Density-matrix bounds for mercaptoethylene (H₂CCHSH) as it twists about C1–C2, (6e, 6o)

The model geometry is planar Cs, with these bond lengths in Å: C1–C2 1.34; C2–S 1.75; C1–H1 1.09; C1–H2 1.09; C2–H3 1.09; S–H4 1.35. Angles: S–C2–C1 128°, H3–C2–C1 120°, H1–C1–C2 123°, H2–C1–C2 120°, H4–S–C2 97°. Dihedrals: S–C2–C1–H1 0°, H4–S–C2–C1 0°. From there the two halves turn rigidly about C1–C2, until the dihedral H1–C1–C2–S is θ = 0°, 20°, 40°, 55°, 70°, 80° and 90°. At each point H is the Coulomb Hamiltonian of 6 electrons in the 6 natural orbitals of a singlet CASSCF/cc-pVDZ solution, with 13 inner orbitals kept full. This finite model is defined by its integrals in double precision, and its lower bounds say nothing about the continuum.

Orbitals at 0° (main atomic weights):
1: σ(C1–C2); C2 2p 29%, C1 2s 27%, C1 2p 21%
2: σ(C1–C2, C1–H2); C1 2p 51%, H2 1s 33%
3: π(C1–C2); C1 2p 52%, C2 2p 46%
4: π*(C1–C2); C2 2p 48%, C1 2p 48%
5: σ*(C1–C2, C1–H2); H2 1s 37%, C1 2s 34%
6: σ*(C1–C2, C1–H2); C1 2p 42%, C2 2s 19%, H2 1s 16%

E(θ) is H's lowest singlet eigenvalue, in millihartree (mEh) from −475.569 hartree. The correlation energy will mean its depth below the restricted Hartree–Fock solution of H that is reached from Φ, the closed-shell determinant of these orbitals with most weight in that state. How do the lower bounds hold up along this path, and do MP2 or coupled cluster fall below them?

Energy bounds are rounded outwards (lower ones down, upper ones up), and MP2, CCSD and CCSD(T) energies towards E. The bounds' gaps, and the percentages that follow, come from the printed numbers.

⟨H⟩ is linear in the one- and two-electron density matrices (the moments), so its minimum under conditions that every state obeys is a lower bound, here certified in interval arithmetic. The minimizing moments are called the optimum. With annihilators a, occupations n = a†a and their total N, ⟨B†B⟩ ≥ 0 for any linear combination B of monomials aa (D), a†a† (Q) or a†a (G). For aaa (T1) or a†aa (T2), the three-electron terms cancel in ⟨B†B + BB†⟩ ≥ 0. The moments are spin-invariant, and obey the sum rules ⟨X(N − 6)⟩ = ⟨XS_z⟩ = 0 for X = 1 or a†a.

Full CI gives the trial state Ψ, which is numerically exact, so the gaps below are the lower bounds' own slack.
θ | natural occupations | weight of Φ | correlation energy | E ≤
0° | 1.98 1.98 1.93 0.07 0.02 0.02 | 0.95 | 75.3 | −75.541
20° | 1.98 1.98 1.93 0.07 0.02 0.02 | 0.95 | 75.8 | −67.897
40° | 1.98 1.98 1.91 0.09 0.02 0.02 | 0.94 | 77.5 | −45.185
55° | 1.98 1.98 1.89 0.11 0.02 0.02 | 0.93 | 80.1 | −18.871
70° | 1.98 1.98 1.83 0.17 0.02 0.02 | 0.90 | 85.1 | 13.826
80° | 1.98 1.98 1.65 0.35 0.02 0.02 | 0.81 | 94.3 | 36.251
90° | 1.99 1.98 1.00 1.00 0.02 0.01 | 0.49 | 130 | 48.072

Lower bounds, with each gap as a share of the correlation energy:
θ | DQ | DQG | DQG+T1 | DQG+T1+T2
0° | −276 (266%) | −80.32 (6.3%) | −76.529 (1.3%) | −75.682 (0.19%)
20° | −267.2 (263%) | −72.75 (6.4%) | −68.890 (1.3%) | −68.038 (0.19%)
40° | −240.6 (252%) | −50.29 (6.6%) | −46.191 (1.3%) | −45.322 (0.18%)
55° | −207.6 (236%) | −24.34 (6.8%) | −19.890 (1.3%) | −19.002 (0.16%)
70° | −162.5 (207%) | 7.66 (7.2%) | 12.781 (1.2%) | 13.710 (0.14%)
80° | −123.9 (170%) | 29.31 (7.4%) | 35.165 (1.2%) | 36.156 (0.10%)
90° | −97.0 (112%) | 40.81 (5.6%) | 47.107 (0.74%) | 48.029 (0.033%)
mean seconds | 0.1 | 0.2 | 0.4 | 2.2

Next is the DQG optimum, uncertified. An eigenvalue is the least value of a condition's mean square over B with coefficients of norm 1 (– if above −10⁻⁵).
θ | DQG gap | largest difference from Ψ's occupations | T1 eigenvalue | T2 eigenvalue | gap closed by T1
0° | 4.779 | 0.0069 | −0.0034 | −0.0052 | 79%
20° | 4.853 | 0.0073 | −0.0035 | −0.0055 | 80%
40° | 5.105 | 0.0085 | −0.0037 | −0.0056 | 80%
55° | 5.469 | 0.010 | −0.0038 | −0.0059 | 81%
70° | 6.166 | 0.014 | −0.0040 | −0.0063 | 83%
80° | 6.941 | 0.012 | −0.0044 | −0.0067 | 84%
90° | 7.262 | 0.0031 | −0.0056 | −0.0093 | 87%

At 0°, Ψ has the leading weights |222000⟩ 0.947, |220200⟩ 0.029, |121110⟩ 0.0045 (digits are occupations of that point's natural orbitals, in order). The DQG optimum violates T1, for example on orbitals 1 [σ(C1–C2)], 2 [σ(C1–C2, C1–H2)] and 5, 6 [σ*(C1–C2, C1–H2)]. Take B₁ = a₆↑a₁↓a₁↑ and B₂ = a₅↑a₂↑a₁↓ (braces are anticommutators).
rounded mean of | Ψ | DQG
{B₁†, B₁} = n₁↑n₁↓n₆↑ + (1−n₁↑)(1−n₁↓)(1−n₆↑) = 1 − n₁↑ − n₁↓ − n₆↑ + n₁↑n₁↓ + n₁↑n₆↑ + n₁↓n₆↑ | 0.0065 | 0.0076
{B₂†, B₂} = n₁↓n₂↑n₅↑ + (1−n₁↓)(1−n₂↑)(1−n₅↑) | 0.0043 | 0.0021
{B₁†, B₂} = −[n₁↓ + (1−n₁↓)]a†₁↑a†₆↑a₅↑a₂↑ = −a†₁↑a†₆↑a₅↑a₂↑ | −0.0048 | −0.0050
In the last column the cross term's size exceeds the Cauchy–Schwarz limit √(0.0076×0.0021) = 0.0040. For B = B₁ + 2B₂, ⟨B†B + BB†⟩ = 0.0076 + 4×0.0021 − 4×0.0050 = −0.0040, against 0.0045 in Ψ. Alone, this 2×2 block gives E ≥ −80.17, closing 3.1% of the gap.

That optimum also violates T2, for example on orbitals 1 [σ(C1–C2)], 2 [σ(C1–C2, C1–H2)], 4 [π*(C1–C2)] and 5, 6 [σ*(C1–C2, C1–H2)]. Take B₁ = a†₄↓a₆↑a₁↑ and B₂ = a†₄↓a₅↑a₂↑.
rounded mean of | Ψ | DQG
{B₁†, B₁} = n₁↑(1−n₄↓)n₆↑ + (1−n₁↑)n₄↓(1−n₆↑) = n₄↓ − n₁↑n₄↓ + n₁↑n₆↑ − n₄↓n₆↑ | 0.0057 | 0.0073
{B₂†, B₂} = n₂↑(1−n₄↓)n₅↑ + (1−n₂↑)n₄↓(1−n₅↑) | 0.0049 | 0.0018
{B₁†, B₂} = [(1−n₄↓) + n₄↓]a†₁↑a†₆↑a₅↑a₂↑ = a†₁↑a†₆↑a₅↑a₂↑ | 0.0048 | 0.0050
In the last column the cross term's size exceeds the Cauchy–Schwarz limit √(0.0073×0.0018) = 0.0036. For B = B₁ − 2B₂, ⟨B†B + BB†⟩ = 0.0073 + 4×0.0018 − 4×0.0050 = −0.0055, against 0.0061 in Ψ. Alone, this 2×2 block gives E ≥ −80.24, closing 1.7% of the gap.

At 90°, where the DQG gap is largest in mEh, Ψ has the leading weights |222000⟩ 0.490, |220200⟩ 0.487, |121101⟩ 0.0044. The DQG optimum violates T1, for example on orbitals 2 [σ(C1–H2)], 3, 4 [mixed] and 5 [σ*(C1–H2)]. Take B₁ = a₃↑a₂↓a₂↑, B₂ = a₅↓a₅↑a₃↑ and B₃ = a₅↑a₄↓a₂↑.
rounded mean of | Ψ | DQG
{B₁†, B₁} = n₂↑n₂↓n₃↑ + (1−n₂↑)(1−n₂↓)(1−n₃↑) = 1 − n₂↑ − n₂↓ − n₃↑ + n₂↑n₂↓ + n₂↑n₃↑ + n₂↓n₃↑ | 0.4982 | 0.5011
{B₂†, B₂} = n₃↑n₅↑n₅↓ + (1−n₃↑)(1−n₅↑)(1−n₅↓) | 0.4946 | 0.4957
{B₃†, B₃} = n₂↑n₄↓n₅↑ + (1−n₂↑)(1−n₄↓)(1−n₅↑) | 0.0041 | 0.0022
{B₁†, B₂} = [n₃↑ + (1−n₃↑)]a†₂↑a†₂↓a₅↓a₅↑ = a†₂↑a†₂↓a₅↓a₅↑ | −0.0812 | −0.0889
{B₁†, B₃} = [n₂↑ + (1−n₂↑)]a†₂↓a†₃↑a₅↑a₄↓ = a†₂↓a†₃↑a₅↑a₄↓ | 0.0289 | 0.0358
{B₂†, B₃} = −[n₅↑ + (1−n₅↑)]a†₃↑a†₅↓a₄↓a₂↑ = −a†₃↑a†₅↓a₄↓a₂↑ | −0.0288 | −0.0356
For B = B₁ − B₂ − 12B₃, the last column gives ⟨B†B + BB†⟩ = 0.5011 + 0.4957 + 144×0.0022 + 2×0.0889 − 24×0.0358 − 24×0.0356 = −0.2222, against 0.3608 in Ψ. Alone, this 3×3 block gives E ≥ 41.01, closing 2.8% of the gap.

That optimum also violates T2, for example on orbitals 2 [σ(C1–H2)], 3, 4 [mixed] and 5 [σ*(C1–H2)]. Take B₁ = a†₃↓a₄↑a₂↑ and B₂ = a†₂↓a₅↑a₂↑.
rounded mean of | Ψ | DQG
{B₁†, B₁} = n₂↑(1−n₃↓)n₄↑ + (1−n₂↑)n₃↓(1−n₄↑) = n₃↓ − n₂↑n₃↓ + n₂↑n₄↑ − n₃↓n₄↑ | 0.4951 | 0.4967
{B₂†, B₂} = n₂↑(1−n₂↓)n₅↑ + (1−n₂↑)n₂↓(1−n₅↑) | 0.0034 | 0.0010
{B₁†, B₂} = −[n₂↑ + (1−n₂↑)]a†₂↓a†₄↑a₅↑a₃↓ = −a†₂↓a†₄↑a₅↑a₃↓ | −0.0288 | −0.0356
In the last column the cross term's size exceeds the Cauchy–Schwarz limit √(0.4967×0.0010) = 0.0223. For B = B₁ + 10B₂, ⟨B†B + BB†⟩ = 0.4967 + 100×0.0010 − 20×0.0356 = −0.1153, against 0.2591 in Ψ. Alone, this 2×2 block gives E ≥ 41.00, closing 2.6% of the gap.

MP2, CCSD (iterated from the CISD amplitudes) and CCSD(T) are floating-point values for the same H, on the restricted Hartree–Fock solution that Φ relaxes to. A value below a lower bound is marked with the first rung that shows it. Unmarked values lie above E.
θ | HOMO–LUMO gap (hartree) | MP2 | CCSD | CCSD(T)
0° | 0.66 | −57.8 | −75.24 | −75.33
20° | 0.64 | −49.7 | −67.60 | −67.68
40° | 0.60 | −25.5 | −44.87 | −44.96
55° | 0.55 | 3.3 | −18.54 | −18.63
70° | 0.47 | 42.0 | 14.20 | 14.08
80° | 0.38 | 76.5 | 36.71 | 36.368
90° | 0.30 | 127.3 | 48.005 < DQG+T1+T2 | 43.3 < DQG+T1
CCSD is below this H's exact energy at 90°, by at least 48.029 − 48.005 = 0.024 mEh (0.018% of the correlation energy). CCSD(T) is below this H's exact energy at 90°, by at least 48.029 − 43.3 = 4.729 mEh (3.6% of the correlation energy).

One point's lower bound and another's upper bound enclose E(90°) − E(0°), which the trial energies put at 123.613.
conditions | at least | at most | width over that
DQG | 40.81 − (−75.541) = 116.351 | 48.072 − (−80.32) = 128.392 | 9.7%
DQG+T1 | 47.107 − (−75.541) = 122.648 | 48.072 − (−76.529) = 124.601 | 1.6%
DQG+T1+T2 | 48.029 − (−75.541) = 123.57 | 48.072 − (−75.682) = 123.754 | 0.15%
DQG proves that 0° is the lowest of these points in this orbital space, whereas DQ cannot rule out 20°, 40°, 55°, 70°, 80° or 90°.